Building Bazley's bound for ¹A₁, ³A₁ and ³B₂ in LiH₂³⁺ (equilateral triangle, R = 2.5 bohr)

Two electrons move in the continuum around fixed nuclei: Li, H(1) and H(2) form an equilateral triangle of side R, where R = 2.5. In atomic units Ĥ = h₁ + h₂ + 1/r₁₂, with h = −∇²/2 − 3/r_Li − 1/r_H(1) − 1/r_H(2). Energies omit the nuclear repulsion, 1/2.5 + 2·3/2.5 = 2.8. The point group is C2v, with Li at (0, 0, 0.87), H(1) at (0, 1.25, −1.30) and H(2) at (0, −1.25, −1.30). In each of the sectors ¹A₁ (totally symmetric), ³A₁ and ³B₂ (transforming like y), the levels are E₀ ≤ E₁ ≤ …, with each multiplet counted once. Which configurations carry the lower bound on E₀?

Bounds are rounded outwards (lower ones down, upper ones up). Gaps and percentages come from the printed numbers.

The states of h below −0.755 are counted by the eigenvalues above 1 of its Birman–Schwinger kernel. Expanding that in 1950 Sturmians, with a bound on the rest, shows that eigenvalue number 22 is at most 0.98, so there are only 21: 10×a₁ + 5×b₂ + 4×b₁ + 2×a₂. Gaussian orbitals |i⟩ approximate those, and 6×a₁ + 2×b₁ + a₂ + 3×b₂ more, marked °, allow for correlation. Bounds on their residuals prove h ≥ Σ eᵢ|i⟩⟨i| − 0.755(1 − P), where P projects on all 33. These are the main ones used below, with their radius about the centre of charge, their mean inverse distance from each kind of centre (which shows where they sit) and their e:

orbital | √⟨r²⟩ | ⟨1/r_Li⟩ | ⟨1/r_H(1)⟩ | e
1a₁ | 1.03 | 3.00 | 0.40 | −5.308
2a₁ | 1.63 | 0.64 | 0.73 | −2.364
1b₂ | 1.85 | 0.64 | 0.61 | −2.034
3a₁ | 2.4 | 0.79 | 0.31 | −1.718
2b₂ | 2.2 | 0.59 | 0.64 | −1.574
4a₁ | 2.2 | 0.64 | 0.59 | −1.527
6a₁ | 3.2 | 0.38 | 0.36 | −1.126
3b₂ | 3.7 | 0.37 | 0.31 | −1.027
7a₁ | 4.3 | 0.37 | 0.25 | −0.902
8a₁ | 4.0 | 0.35 | 0.34 | −0.880
4b₂ | 3.4 | 0.36 | 0.36 | −0.855
12a₁° | 2.7 | 0.59 | 0.55 | −0.522
6b₂° | 2.7 | 0.71 | 0.47 | −0.422
14a₁° | 2.5 | 1.35 | 0.41 | −0.147
16a₁° | 1.5 | 3.49 | 0.46 | 1.858

Without repulsion a configuration has its bare energy, the sum of its e. A state with an electron outside P is only known to lie above −5.308 − 0.755 = −6.063, a ceiling on every bound from these orbitals. Bazley's projection restores part of the repulsion: by Cauchy–Schwarz, 1/r₁₂ is at least the operator that is (Q r₁₂ Q)⁻¹ on a set Q of configurations and 0 elsewhere, so that replacement lowers every level. A bound is set either by an eigenvalue of the matrix inside Q or by something left outside. Q starts from the lowest configuration. Each later step adds the lowest one outside if that holds the bound down, and otherwise the one that gains most at that step. The first few give a certificate: with their bare energies D on a diagonal and a rounded matrix M ≥ Q r₁₂ Q, completing squares in D + M⁻¹ − x leaves as many negative ones as there are eigenvalues below x. That is done with the exact M⁻¹ and shown rounded, without terms under 0.0005, and rounding M and x can leave it a little below the table's row for the same configurations. The conclusions use each table's last row, and not these short certificates.

¹A₁ has 16·17/2 (a₁⊗a₁) + 8·9/2 (b₂⊗b₂) + 6·7/2 (b₁⊗b₁) + 3·4/2 (a₂⊗a₂) = 199 configurations. From above, 128 correlated Gaussians give −8.8883, which leaves 1.7277 to recover from bare (1a₁)².

added to Q | its bare energy | bound set by | E₀ ≥ | recovered
(1a₁)² | −5.308 − 5.308 = −10.616 | Q's matrix | −9.246 | 79.3%
1a₁ 3a₁ | −5.308 − 1.718 = −7.026 | Q's matrix | −9.225 | 80.5%
1a₁ 16a₁° | −5.308 + 1.858 = −3.450 | Q's matrix | −9.204 | 81.7%
1a₁ 14a₁° | −5.308 − 0.147 = −5.455 | Q's matrix | −9.187 | 82.7%
1a₁ 2a₁ | −5.308 − 2.364 = −7.672 | Q's matrix | −9.175 | 83.4%
1a₁ 4a₁ | −5.308 − 1.527 = −6.835 | Q's matrix | −9.160 | 84.3%
1a₁ 8a₁ | −5.308 − 0.880 = −6.188 | Q's matrix | −9.148 | 85.0%
all 199 |  | Q's matrix | −9.031 | 91.7%

For the first three, with x = −9.207:

rows of M | rows of M⁻¹, to four decimals | diagonal of D + M⁻¹ − x
0.731  −0.159  −0.113 | 1.4190  0.1299  0.1470 | 0.0100
−0.159  1.795  −0.051 | 0.1299  0.5697  0.0385 | 2.7507
−0.113  −0.051  1.136 | 0.1470  0.0385  0.8966 | 6.6536

The quadratic form is about 6.654(v₃ + 0.022v₁ + 0.006v₂)² + 2.750(v₂ + 0.047v₁)² + 0.0007v₁². Outside Q nothing is below 1a₁ 2a₁ at −7.672, so E₀ ≥ −9.207, against the table's −9.204.

³A₁ has 16·15/2 (a₁⊗a₁) + 8·7/2 (b₂⊗b₂) + 6·5/2 (b₁⊗b₁) + 3·2/2 (a₂⊗a₂) = 166 configurations. From above, 256 correlated Gaussians give −7.1462, which leaves 0.5258 to recover from bare 1a₁ 2a₁.

added to Q | its bare energy | bound set by | E₀ ≥ | recovered
1a₁ 2a₁ | −5.308 − 2.364 = −7.672 | Q's matrix | −7.195 | 90.7%
1a₁ 4a₁ | −5.308 − 1.527 = −6.835 | Q's matrix | −7.182 | 93.2%
1a₁ 6a₁ | −5.308 − 1.126 = −6.434 | Q's matrix | −7.179 | 93.8%
2a₁ 3a₁ | −2.364 − 1.718 = −4.082 | Q's matrix | −7.177 | 94.1%
1a₁ 12a₁° | −5.308 − 0.522 = −5.830 | Q's matrix | −7.176 | 94.3%
2a₁ 14a₁° | −2.364 − 0.147 = −2.511 | Q's matrix | −7.175 | 94.5%
2a₁ 7a₁ | −2.364 − 0.902 = −3.266 | Q's matrix | −7.174 | 94.7%
all 166 |  | Q's matrix | −7.159 | 97.6%

For the first three, with x = −7.181:

rows of M | rows of M⁻¹, to four decimals | diagonal of D + M⁻¹ − x
2.10  −0.56  0.24 | 0.5094  0.1121  −0.0290 | 0.0184
−0.56  2.48  −0.25 | 0.1121  0.4310  0.0249 | 0.7770
0.24  −0.25  3.25 | −0.0290  0.0249  0.3117 | 1.0587

The quadratic form is about 1.059(v₃ − 0.027v₁ + 0.023v₂)² + 0.776(v₂ + 0.145v₁)² + 0.0012v₁². Outside Q nothing is below 1a₁ 3a₁ at −7.026, so E₀ ≥ −7.181, against the table's −7.179.

³B₂ has 16·8 (a₁⊗b₂) + 6·3 (b₁⊗a₂) = 146 configurations. From above, 256 correlated Gaussians give −6.8109, which leaves 0.5311 to recover from bare 1a₁ 1b₂.

added to Q | its bare energy | bound set by | E₀ ≥ | recovered
1a₁ 1b₂ | −5.308 − 2.034 = −7.342 | 1a₁ 2b₂ | −6.882 | 86.6%
1a₁ 2b₂ | −5.308 − 1.574 = −6.882 | Q's matrix | −6.852 | 92.3%
1a₁ 3b₂ | −5.308 − 1.027 = −6.335 | Q's matrix | −6.845 | 93.6%
1a₁ 6b₂° | −5.308 − 0.422 = −5.730 | Q's matrix | −6.839 | 94.7%
1b₂ 3a₁ | −2.034 − 1.718 = −3.752 | Q's matrix | −6.837 | 95.1%
2a₁ 2b₂ | −2.364 − 1.574 = −3.938 | Q's matrix | −6.836 | 95.3%
1b₂ 14a₁° | −2.034 − 0.147 = −2.181 | Q's matrix | −6.835 | 95.5%
all 146 |  | Q's matrix | −6.826 | 97.2%

For the first three, with x = −6.847:

rows of M | rows of M⁻¹, to four decimals | diagonal of D + M⁻¹ − x
2.04  −0.52  −0.42 | 0.5334  0.1185  0.0633 | 0.0384
−0.52  2.33  0.02 | 0.1185  0.4555  0.0116 | 0.4205
−0.42  0.02  3.50 | 0.0633  0.0116  0.2932 | 0.8052

The quadratic form is about 0.805(v₃ + 0.079v₁ + 0.014v₂)² + 0.420(v₂ + 0.280v₁)² + 0.0006v₁². Outside Q nothing is below 1a₁ 4b₂ at −6.163, so E₀ ≥ −6.847, against the table's −6.845.

Taking out of the full Q every configuration with an orbital of one symmetry lowers the bounds by:

orbitals | ¹A₁ | ³A₁ | ³B₂
a₁ | 1.585 (to bare (1a₁)²) | 0.513 (to bare 1a₁ 2a₁) | 0.516 (to bare 1a₁ 1b₂)
b₂ | 0.018 | 0.002 | 0.516 (to bare 1a₁ 1b₂)
b₁ | 0.017 | 0.002 | 0.001
a₂ | under 0.001 | under 0.001 | 0.001

The full bounds took 19 s. In the vector that attains each (uncertified), the slack comes from the projected repulsion and from replacing h by e. Those two parts reach from the unrounded bound up to that vector's own true energy, and so need not add up to the gap to the Gaussians' upper bound. That gap is also given relative to the ionization energy (the ion's ground energy, from a separate trial function, less this level's upper bound: −5.302 + 8.888 = 3.586 for ¹A₁, −5.302 + 7.146 = 1.844 for ³A₁, −5.302 + 6.810 = 1.508 for ³B₂).

sector | leading weights | true − projected repulsion | ⟨h₁ + h₂⟩ − bare | gap
¹A₁ | (1a₁)² 0.979, 1a₁ 2a₁ 0.0061, 1a₁ 3a₁ 0.0055 | 1.6388 − 1.4967 = 0.1421 | 0.0192 | 0.1427 (4.0%)
³A₁ | 1a₁ 2a₁ 0.963, 1a₁ 4a₁ 0.029, 1a₁ 3a₁ 0.0029 | 0.4821 − 0.4798 = 0.0023 | 0.0108 | 0.0128 (0.69%)
³B₂ | 1a₁ 1b₂ 0.899, 1a₁ 2b₂ 0.088, 1a₁ 3b₂ 0.0088 | 0.4647 − 0.4619 = 0.0028 | 0.0131 | 0.0151 (1.0%)